Bound states of a waveguide link with two leads

↑ · ·
A B C
· · ↓

The lettered columns are 1, 2 and 1 wide, and the row is 1 high. Each arrow continues its row or column to infinity. With hard walls, bound the eigenvalues λₙ of −∇² below the continuum.

Bounds are rounded outwards (lower ones down, upper ones up). Gaps and binding energies come from the printed numbers.

The leads are 1 wide, so the continuum's edge is π² = 9.869604. Cutting off the leads and separating these pieces, with Neumann conditions on all sides that aren't entirely wall, can only lower any level that lies below the edge:

piece | size | hard on | levels/π²
A | 1×1 | left, bottom | (1/2)² + (1/2)² = 1/2; too high: (1/2)² + (3/2)² = 5/2
B | 2×1 | bottom, top | too high: 0 + 1 = 1
C | 1×1 | right, top | (1/2)² + (1/2)² = 1/2; too high: (1/2)² + (3/2)² = 5/2

With two values below 1, at most two levels lie there. Hard walls around ABC give 17/16, too high to show binding.

Cut each lead off. A hard wall at the cut raises the levels. A Robin wall with the coefficient κ = √(t − ε), where t is that lead's threshold, can only lower any level that lies below the energy ε. With ε at the edge, finite elements (Lehmann–Goerisch from below, Ritz from above) bracket the count:

lead kept, in widths | Robin levels ≥ | hard levels ≤ | count | time
0 | 8.120, 8.370, 12.23 | 10.49 | 0 to 2 | 0.3 s
1/2 | 8.779, 9.041, 11.72 | 9.511, 10.17 | 1 to 2 | 0.4 s
3/2 | 8.998, 9.277, 10.77 | 9.104, 9.471, 11.85 | 2 | 0.5 s

Putting ε at each level gives the lower bounds below, and trial tails that decay at the rate κ give the upper ones. Binding is the edge minus the upper bound.

n | κ | lower | upper | binding/edge | gap/binding
1 | 0.9072 | 9.04611 | 9.04623 | 8.34% | 0.015%
2 | 0.7171 | 9.35503 | 9.35519 | 5.21% | 0.031%

So exactly two levels lie below the edge. The maps give the trial probabilities in percent (uncertified), with the sign of ψ, or ± where both signs matter.

n = 1, with 24% in the leads:
22 32 22

n = 2, with 38% in the leads:
+24 ±14 −24